Intermediate Hamiltonians for a spiked oscillator

In the continuum in three dimensions, H = −∇² + V(r) (ħ = 1, mass ½), with V(r) = r² + 1/r⁶. Bound the lowest level E with ℓ = 2 and with ℓ = 3, by splitting off a solvable harmonic Hamiltonian H₀ and projecting the rest on N functions. Errors, in brackets, are relative to the kinetic energy.

Bounds are rounded outwards (lower ones down, upper ones up). Errors come from the printed numbers.

Write H = H₀ + W with W > 0. By Cauchy–Schwarz, W ≥ Σ|i⟩(B⁻¹)ᵢⱼ⟨j| for any N functions, where Bᵢⱼ = ⟨i|1/W|j⟩. Bazley takes H₀'s lowest eigenstates, so the levels are bounded below by those of an N×N matrix, but capped at the first level of H₀ that is left out. Ritz's upper bound uses ⟨i|W|j⟩ in place of B⁻¹. Integrals and eigenvalues are enclosed in interval arithmetic, and errors are measured from the middle of a validated node count's interval. The tables give that matrix's lowest eigenvalue, the cap, and the resulting bounds.

For ℓ = 2, 7.1924 < E < 7.1925, with a kinetic energy near 3.32, and the next level is between 11.3656 and 11.3657, with a kinetic energy near 5.22. The base potential r² leaves W = 1/r⁶. H₀'s levels begin 7, 11 and 15, and its first two reduced radial functions are r³e^(−r²/2) and (1 − 2r²/7)r³e^(−r²/2). In the first, ⟨1/W⟩ = 693/8 = 86.625, whose inverse 0.0115440 replaces ⟨W⟩ = 8/15 ≈ 0.533333. For N = 2, with normalized functions, B ≈ [[86.6250, −138.909], [−138.909, 383.625]] and B⁻¹ ≈ [[0.0275280, 0.00996778], [0.00996778, 0.00621600]].
N | matrix's lowest | cap | lower | Ritz | lower, next level
1 | 7.012 | 11 | 7.01 (5.5%) | 7.54 (10%) | 11.00 (7.0%)
2 | 7.028 | 15 | 7.02 (5.2%) | 7.39 (6.0%) | 11.00 (7.0%)
3 | 7.044 | 19 | 7.04 (4.6%) | 7.33 (4.1%) | 11.02 (6.6%)
4 | 7.061 | 23 | 7.06 (4.0%) | 7.282 (2.7%) | 11.04 (6.2%)
6 | 7.0896 | 31 | 7.08 (3.4%) | 7.235 (1.3%) | 11.09 (5.3%)

Lowering the base to r² − 6 makes W more nearly constant, but lowers the caps. In its lowest state, ⟨1/W⟩ ≈ 0.162254, whose inverse 6.16318 replaces ⟨W⟩ = 98/15 ≈ 6.53333. For N = 2, with normalized functions, B ≈ [[0.1622538, −0.005329653], [−0.005329653, 0.1592587]] and B⁻¹ ≈ [[6.16997, 0.206480], [0.206480, 6.28600]].
N | matrix's lowest | cap | lower | Ritz | lower, next level
1 | 7.1632 | 5 | 5.00 (66%) | 7.54 (10%) | 5.00 (122%)
2 | 7.1596 | 9 | 7.159 (1.0%) | 7.39 (6.0%) | 9.00 (45%)
3 | 7.1611 | 13 | 7.161 (0.95%) | 7.33 (4.1%) | 11.286 (1.5%)
4 | 7.1641 | 17 | 7.164 (0.86%) | 7.282 (2.7%) | 11.289 (1.5%)
6 | 7.1707 | 25 | 7.170 (0.68%) | 7.235 (1.3%) | 11.304 (1.2%)
The cap sets the lower bound on E at N = 1.
The lowered base gives the better lower bound on E at N = 2, 3, 4 and 6.

For ℓ = 3, 9.06272 < E < 9.06273, with a kinetic energy near 4.42, and the next level is between 13.1283 and 13.1284, with a kinetic energy near 6.35. With the base r², H₀'s levels begin 9, 13 and 17, and its first two reduced radial functions are r⁴e^(−r²/2) and (1 − 2r²/9)r⁴e^(−r²/2). In the first, ⟨1/W⟩ = 1287/8 = 160.875, whose inverse 0.00621601 replaces ⟨W⟩ = 8/105 ≈ 0.0761905. For N = 2, with normalized functions, B ≈ [[160.8750, −227.5116], [−227.5116, 589.8750]] and B⁻¹ ≈ [[0.0136752, 0.00527446], [0.00527446, 0.00372960]].
N | matrix's lowest | cap | lower | Ritz | lower, next level
1 | 9.0062 | 13 | 9.006 (1.3%) | 9.077 (0.32%) | 13.00 (2.0%)
2 | 9.0137 | 17 | 9.013 (1.1%) | 9.074 (0.26%) | 13.00 (2.0%)
3 | 9.0207 | 21 | 9.020 (0.97%) | 9.0715 (0.20%) | 13.01 (1.9%)
4 | 9.0267 | 25 | 9.026 (0.83%) | 9.0701 (0.17%) | 13.02 (1.7%)
6 | 9.0362 | 33 | 9.036 (0.60%) | 9.0679 (0.12%) | 13.042 (1.4%)

Lowering the base to r² − 6 makes W more nearly constant, but lowers the caps. In its lowest state, ⟨1/W⟩ ≈ 0.1651027, whose inverse 6.05684 replaces ⟨W⟩ = 638/105 ≈ 6.07619. For N = 2, with normalized functions, B ≈ [[0.16510265, −0.0019454584], [−0.0019454584, 0.16373388]] and B⁻¹ ≈ [[6.05769, 0.0719764], [0.0719764, 6.10833]].
N | matrix's lowest | cap | lower | Ritz | lower, next level
1 | 9.05684 | 7 | 7.00 (47%) | 9.077 (0.32%) | 7.00 (97%)
2 | 9.05641 | 11 | 9.0564 (0.14%) | 9.074 (0.26%) | 11.00 (34%)
3 | 9.05663 | 15 | 9.0566 (0.14%) | 9.0715 (0.20%) | 13.108 (0.32%)
4 | 9.05708 | 19 | 9.0570 (0.13%) | 9.0701 (0.17%) | 13.108 (0.32%)
6 | 9.05814 | 27 | 9.0581 (0.10%) | 9.0679 (0.12%) | 13.111 (0.27%)
The cap sets the lower bound on E at N = 1.
The lowered base gives the better lower bound on E at N = 2, 3, 4 and 6.